Four estimates tested against bounds for the Bose–Hubbard model on two tetrahedra that share a corner

The bonds ⟨ij⟩ are 1–2, 1–3, 1–4, 2–3, 2–4, 3–4, 4–5, 4–6, 4–7, 5–6, 5–7, 6–7. N bosons have H = −Σ t(bᵢ†bⱼ + bⱼ†bᵢ) + Σ U nᵢ(nᵢ − 1)/2. On which side of the lowest eigenvalue E₀ do the usual estimates from three moments of a state φ fall?
  (a) N = 3; t = 1 on 1–2, 1–3, 2–3, 5–6, 5–7, 6–7 and 2 elsewhere; U = 3; φ is built from a configuration of lowest energy
  (b) N = 3; t = 3; U = 1; φ is built from a configuration of lowest energy

Bounds are rounded outwards (lower ones down, upper ones up), while estimates and Ritz values are rounded to the nearest. Percentages come from the rounded numbers as printed.

(a) Use the symmetric wavefunction ψ of the N positions, labelled by the sites' occupations. A hop from a site with n bosons then carries a factor n. No off-diagonal element is positive, so by Perron–Frobenius some ground state is nonnegative and has every symmetry. Up to the site permutations (1 5 2 6 3 7) and (1 2), the amplitudes (with their weights) are ψ₁ on 3000000 (6), ψ₂ on 2100000 (36), ψ₃ on 2001000 (18), ψ₄ on 2000100 (54), ψ₅ on 1110000 (12), ψ₆ on 1101000 (36), ψ₇ on 1100100 (108), ψ₈ on 1002000 (18), ψ₉ on 1001100 (54), ψ₁₀ on 0003000 (1). The weight w counts the configurations that share an amplitude, times N!/Π nᵢ!. H is symmetric for the squared norm Σ wψ², and ⟨H⟩ = Σ wψ(Hψ)/Σ wψ². On the amplitudes, H acts as
  (Hψ)₁ = 9ψ₁ − 6ψ₂ − 6ψ₃
  (Hψ)₂ = −ψ₁ − 2ψ₃ − 2ψ₅ − 4ψ₆
  (Hψ)₃ = −2ψ₁ − 4ψ₂ + 3ψ₃ − 6ψ₄ − 4ψ₆ − 4ψ₈
  (Hψ)₄ = −2ψ₃ + ψ₄ − 4ψ₇ − 4ψ₉
  (Hψ)₅ = −6ψ₂ − 6ψ₆
  (Hψ)₆ = −4ψ₂ − 2ψ₃ − 2ψ₅ − 2ψ₆ − 6ψ₇ − 4ψ₈
  (Hψ)₇ = −2ψ₄ − 2ψ₆ − 4ψ₇ − 4ψ₉
  (Hψ)₈ = −4ψ₃ − 8ψ₆ + ψ₈ − 12ψ₉ − 2ψ₁₀
  (Hψ)₉ = −4ψ₄ − 8ψ₇ − 4ψ₈ − 4ψ₉
  (Hψ)₁₀ = −36ψ₈ + 9ψ₁₀

φ = (0, 0, 0, 0, 1, 0, 0, 0, 0, 0) has Hφ = (0, −2, 0, 0, 0, −2, 0, 0, 0, 0) and H²φ = (12, 8, 16, 0, 24, 12, 4, 16, 0, 0). Its means of H, H² and H³ are 0/12, 288/12, −1440/12, so its energy is η = 0, with variance σ² = 24 and third central moment κ = −120. In the span of φ and Hφ, the Ritz values are η + y ± √(y² + σ²) with y = κ/(2σ²), here −5/2 ± √(25/4 + 24) ≈ −8.000, 3.000, and φ's squared overlap with the lower state is p = [1 + y/√(y² + σ²)]/2 ≈ 0.273.

For any positive ψ, the lowest level is a weighted average of the entry-by-entry ratios Hψ/ψ, as the overlap of ψ with that nonnegative ground state shows. So the least ratio is a lower bound (Barta), while ⟨H⟩ is an upper bound. ψ = (8, 12, 21, 12, 14, 26, 15, 42, 27, 60) gives Hψ = (−126, −182, −345, −198, −228, −428, −244, −694, −444, −972), with ratios of about −15.75, −15.17, −16.43, −16.5, −16.29, −16.46, −16.27, −16.52, −16.44, −16.2. The least gives E₀ ≥ −347/21 ≥ −16.5239, and ⟨H⟩ = (−6048 − 78624 − 130410 − 128304 − 38304 − 400608 − 395280 − 524664 − 647352 − 58320)/(384 + 5184 + 7938 + 7776 + 2352 + 24336 + 24300 + 31752 + 39366 + 3600) ≤ −16.3817.

Hence −16.5239 ≤ E₀ ≤ −16.3817, a gap of 0.87% of the trial energy's depth below the best unsymmetrized configuration (at 0). Numerically (uncertified) E₀ ≈ −16.3861, so the lower bound has 97% of the slack.

Set against that enclosure, the estimates from φ (with the Ritz values and p unrounded) are
  Weinstein, η − σ: −4.899, above E₀
  Temple, η − σ²/(β − η) with the upper Ritz value for β: −8.000, above E₀
  Davidson, which multiplies the lower Ritz value's gain on η by 2 − p: −13.818, above E₀
  connected moments, η − σ⁴/κ: 4.800, above E₀
Temple's formula has returned the lower Ritz value, an upper bound: it needs a β that is at most the second level. Weinstein's interval η ± σ always holds some level, but here not the lowest.

(b) Now
  (Hψ)₁ = 3ψ₁ − 18ψ₂ − 9ψ₃
  (Hψ)₂ = −3ψ₁ − 8ψ₂ − 3ψ₃ − 6ψ₅ − 6ψ₆
  (Hψ)₃ = −3ψ₁ − 6ψ₂ + ψ₃ − 9ψ₄ − 12ψ₆ − 6ψ₈
  (Hψ)₄ = −3ψ₃ − 5ψ₄ − 12ψ₇ − 6ψ₉
  (Hψ)₅ = −18ψ₂ − 9ψ₆
  (Hψ)₆ = −6ψ₂ − 6ψ₃ − 3ψ₅ − 6ψ₆ − 9ψ₇ − 6ψ₈
  (Hψ)₇ = −6ψ₄ − 3ψ₆ − 12ψ₇ − 6ψ₉
  (Hψ)₈ = −6ψ₃ − 12ψ₆ − 5ψ₈ − 18ψ₉ − 3ψ₁₀
  (Hψ)₉ = −6ψ₄ − 12ψ₇ − 6ψ₈ − 12ψ₉
  (Hψ)₁₀ = −54ψ₈ + 3ψ₁₀

φ = (0, 0, 0, 0, 1, 0, 0, 0, 0, 0) has Hφ = (0, −6, 0, 0, 0, −3, 0, 0, 0, 0) and H²φ = (108, 66, 72, 0, 135, 54, 9, 36, 0, 0). Its means of H, H² and H³ are 0/12, 1620/12, −20088/12, so η = 0, with σ² = 135 and κ = −1674. The Ritz values are −31/5 ± √(961/25 + 135) ≈ −19.370, 6.970, and p ≈ 0.265.

ψ = (12, 13, 21, 13, 13, 21, 13, 33, 21, 51) gives Hψ = (−387, −407, −660, −410, −423, −684, −423, −1074, −684, −1629), with ratios of about −32.25, −31.31, −31.43, −31.54, −32.54, −32.57, −32.54, −32.55, −32.57, −31.94. The least gives E₀ ≥ −228/7 ≥ −32.5715, and ⟨H⟩ = (−27864 − 190476 − 249480 − 287820 − 65988 − 517104 − 593892 − 637956 − 775656 − 83079)/(864 + 6084 + 7938 + 9126 + 2028 + 15876 + 18252 + 19602 + 23814 + 2601) ≤ −32.2956.

Hence −32.5715 ≤ E₀ ≤ −32.2956, a gap of 0.85% of the trial energy's depth below the best unsymmetrized configuration (at 0). Numerically E₀ ≈ −32.3051, so the lower bound has 97% of the slack.

Set against that enclosure, the estimates from φ (with the Ritz values and p unrounded) are
  Weinstein: −11.619, above E₀
  Temple: −19.370, above E₀
  Davidson: −33.614, below E₀
  connected moments: 10.887, above E₀